Single positivity conditions for spinless fermions on a graph of six sites and seven bonds

The c are fermion operators, and n = c†c. There are N particles. Enclose the lowest eigenvalue E₀ of
  (a) H = 6n₁n₂ + 6n₁n₃ + 2n₂n₄ + 2n₃n₅ + 6n₄n₅ + 6n₄n₆ + 6n₅n₆ + (c†₁c₂ + c†₁c₃ − c†₂c₄ − c†₃c₅ + c†₄c₅ − c†₄c₆ − c†₅c₆ + h.c.); N = 2
  (b) H = 3n₁n₂ + 3n₁n₃ + 8n₂n₄ + 8n₃n₅ + 3n₄n₅ + 3n₄n₆ + 3n₅n₆ − (c†₁c₂ + c†₁c₃ − c†₂c₄ − c†₃c₅ + c†₄c₅ + c†₄c₆ + c†₅c₆ + h.c.); N = 2

Bounds are rounded outwards (lower ones down, upper ones up). Percentages come from the rounded numbers as printed.

(a) H is unchanged by complex conjugation and the site permutation (2 3)(4 5). Average the ground state over the group that these generate, and write ≃ between operators that then have equal means. Then H ≃ 4c†₁c₂ − 4c†₂c₄ + 2c†₄c₅ − 4c†₄c₆ + 12n₁n₂ + 4n₂n₄ + 6n₄n₅ + 12n₄n₆. The aim is to write this as a constant plus positive multiples of operators P with ⟨P⟩ ≥ 0. Below, |A|² is A†A. The standard conditions D, Q and G are A†A for A made of cc, c†c† and c†c, while T1 and T2 are A†A + AA† for ccc and c†cc.

With inequalities on single sites and bonds, the operators are
  P₁ = 2 − Σn ≃ 2 − n₁ − 2n₂ − 2n₄ − n₆ (mean 0)
  P₂ = n₁n₂ (D)
  P₃ = |n₁(1 − n₂) + c†₁c₂|² = n₁ + n₂ − 2n₁n₂ + (c†₁c₂ + h.c.) ≃ n₁ + n₂ + 2c†₁c₂ − 2n₁n₂
  P₄ = n₂n₄ (D)
  P₅ = |n₂(1 − n₄) − c†₂c₄|² = n₂ + n₄ − 2n₂n₄ − (c†₂c₄ + h.c.) ≃ n₂ + n₄ − 2c†₂c₄ − 2n₂n₄
  P₆ = n₄n₅ (D)
  P₇ = (1 − n₄)(1 − n₅) = 1 − n₄ − n₅ + n₄n₅ ≃ 1 − 2n₄ + n₄n₅ (Q)
  P₈ = |n₄(1 − n₅) + c†₄c₅|² = n₄ + n₅ − 2n₄n₅ + (c†₄c₅ + h.c.) ≃ 2n₄ + 2c†₄c₅ − 2n₄n₅
  P₉ = n₄n₆ (D)
  P₁₀ = |n₄(1 − n₆) − c†₄c₆|² = n₄ + n₆ − 2n₄n₆ − (c†₄c₆ + h.c.) ≃ n₄ + n₆ − 2c†₄c₆ − 2n₄n₆
Then H ≃ 2P₁ + 16P₂ + 2P₃ + 8P₄ + 2P₅ + 7P₆ + P₇ + P₈ + 16P₉ + 2P₁₀ − 5, so E₀ ≥ −5.

Allowing triangles too, the new operators are
  P₁₁ = n₆
  P₁₂ = |c₄ + c₅ − c₆|² = n₄ + n₅ + n₆ + (c†₄c₅ − c†₄c₆ − c†₅c₆ + h.c.) ≃ 2n₄ + n₆ + 2c†₄c₅ − 4c†₄c₆
Then H ≃ 2P₁ + 16P₂ + 2P₃ + 8P₄ + 2P₅ + 6P₆ + 12P₉ + P₁₁ + P₁₂ − 4, so E₀ ≥ −4.

For an upper bound, take the state (unnormalized; a ket lists its sites' occupations, and its own creation operators stand in the order of those sites):
  |110000⟩ − |101000⟩ + 5|100100⟩ − 5|100010⟩ + 4|011000⟩ − 2|010100⟩ + 5|010010⟩ + |010001⟩ − 5|001100⟩ + 2|001010⟩ − |001001⟩ + |000110⟩ on sites 1, 2, 3, 4, 5 and 6, with ⟨c†₁c₂⟩ = ⟨c†₁c₃⟩ = −13/43, ⟨c†₂c₄⟩ = ⟨c†₃c₅⟩ = 10/43, ⟨c†₄c₅⟩ = −15/43, ⟨c†₄c₆⟩ = ⟨c†₅c₆⟩ = 1/43, ⟨n₁n₂⟩ = ⟨n₁n₃⟩ = ⟨n₄n₅⟩ = 1/129, ⟨n₂n₄⟩ = ⟨n₃n₅⟩ = 4/129, ⟨n₄n₆⟩ = ⟨n₅n₆⟩ = 0
This gives 4·(−13/43) − 4·(10/43) + 2·(−15/43) − 4·(1/43) = −126/43 from the hopping and 18·(1/129) + 4·(4/129) = 34/129 from the interaction. So ⟨H⟩ = −8/3 ≤ −2.6666.

Hence −4 ≤ E₀ ≤ −2.6666, a gap of 46% of the energy that the trial state gains by hopping (2.930). Numerically (uncertified) E₀ ≈ −2.6898, so the lower bound has 98% of the slack.

(b) Average as before. Then H ≃ −4c†₁c₂ + 4c†₂c₄ − 2c†₄c₅ − 4c†₄c₆ + 6n₁n₂ + 16n₂n₄ + 3n₄n₅ + 6n₄n₆.

With inequalities on single sites and bonds, the operators are
  P₁ = 2 − Σn ≃ 2 − n₁ − 2n₂ − 2n₄ − n₆ (mean 0)
  P₂ = n₁n₂ (D)
  P₃ = |n₁(1 − n₂) − c†₁c₂|² = n₁ + n₂ − 2n₁n₂ − (c†₁c₂ + h.c.) ≃ n₁ + n₂ − 2c†₁c₂ − 2n₁n₂
  P₄ = n₂n₄ (D)
  P₅ = |n₂(1 − n₄) + c†₂c₄|² = n₂ + n₄ − 2n₂n₄ + (c†₂c₄ + h.c.) ≃ n₂ + n₄ + 2c†₂c₄ − 2n₂n₄
  P₆ = n₄n₅ (D)
  P₇ = (1 − n₄)(1 − n₅) = 1 − n₄ − n₅ + n₄n₅ ≃ 1 − 2n₄ + n₄n₅ (Q)
  P₈ = |n₄(1 − n₅) − c†₄c₅|² = n₄ + n₅ − 2n₄n₅ − (c†₄c₅ + h.c.) ≃ 2n₄ − 2c†₄c₅ − 2n₄n₅
  P₉ = n₄n₆ (D)
  P₁₀ = |n₄(1 − n₆) − c†₄c₆|² = n₄ + n₆ − 2n₄n₆ − (c†₄c₆ + h.c.) ≃ n₄ + n₆ − 2c†₄c₆ − 2n₄n₆
Then H ≃ 2P₁ + 10P₂ + 2P₃ + 20P₄ + 2P₅ + 4P₆ + P₇ + P₈ + 10P₉ + 2P₁₀ − 5, so E₀ ≥ −5.

Allowing triangles too, the new operators are
  P₁₁ = |n₄(1 − n₆) − 2c†₄c₆|² = n₄ + 4n₆ − 5n₄n₆ − (2c†₄c₆ + h.c.) ≃ n₄ + 4n₆ − 4c†₄c₆ − 5n₄n₆
  P₁₂ = |c†₄ + c†₅ + c†₆|² = 3 − n₄ − n₅ − n₆ − (c†₄c₅ + c†₄c₆ + c†₅c₆ + h.c.) ≃ 3 − 2n₄ − n₆ − 2c†₄c₅ − 4c†₄c₆
Then 15H ≃ 30P₁ + 150P₂ + 30P₃ + 300P₄ + 30P₅ + 67P₆ + 11P₈ + 140P₉ + 10P₁₀ + 6P₁₁ + 4P₁₂ − 72, so E₀ ≥ −24/5 = −4.8.

For an upper bound, take the state:
  |110000⟩ + |101000⟩ − 5|100100⟩ − 5|100010⟩ − 5|100001⟩ − |010100⟩ − 3|010010⟩ − 3|010001⟩ − 3|001100⟩ − |001010⟩ − 3|001001⟩ on sites 1, 2, 3, 4, 5 and 6, with ⟨c†₁c₂⟩ = ⟨c†₁c₃⟩ = 7/23, ⟨c†₂c₄⟩ = ⟨c†₃c₅⟩ = −1/23, ⟨c†₄c₅⟩ = 31/115, ⟨c†₄c₆⟩ = ⟨c†₅c₆⟩ = 37/115, ⟨n₁n₂⟩ = ⟨n₁n₃⟩ = ⟨n₂n₄⟩ = ⟨n₃n₅⟩ = 1/115, ⟨n₄n₅⟩ = ⟨n₄n₆⟩ = ⟨n₅n₆⟩ = 0
This gives −4·(7/23) + 4·(−1/23) − 2·(31/115) − 4·(37/115) = −74/23 from the hopping and 22·(1/115) = 22/115 from the interaction. So ⟨H⟩ = −348/115 ≤ −3.0260.

Hence −4.8 ≤ E₀ ≤ −3.0260, a gap of 55% of the energy that the trial state gains by hopping (3.217). Numerically E₀ ≈ −3.0647, so the lower bound has 98% of the slack.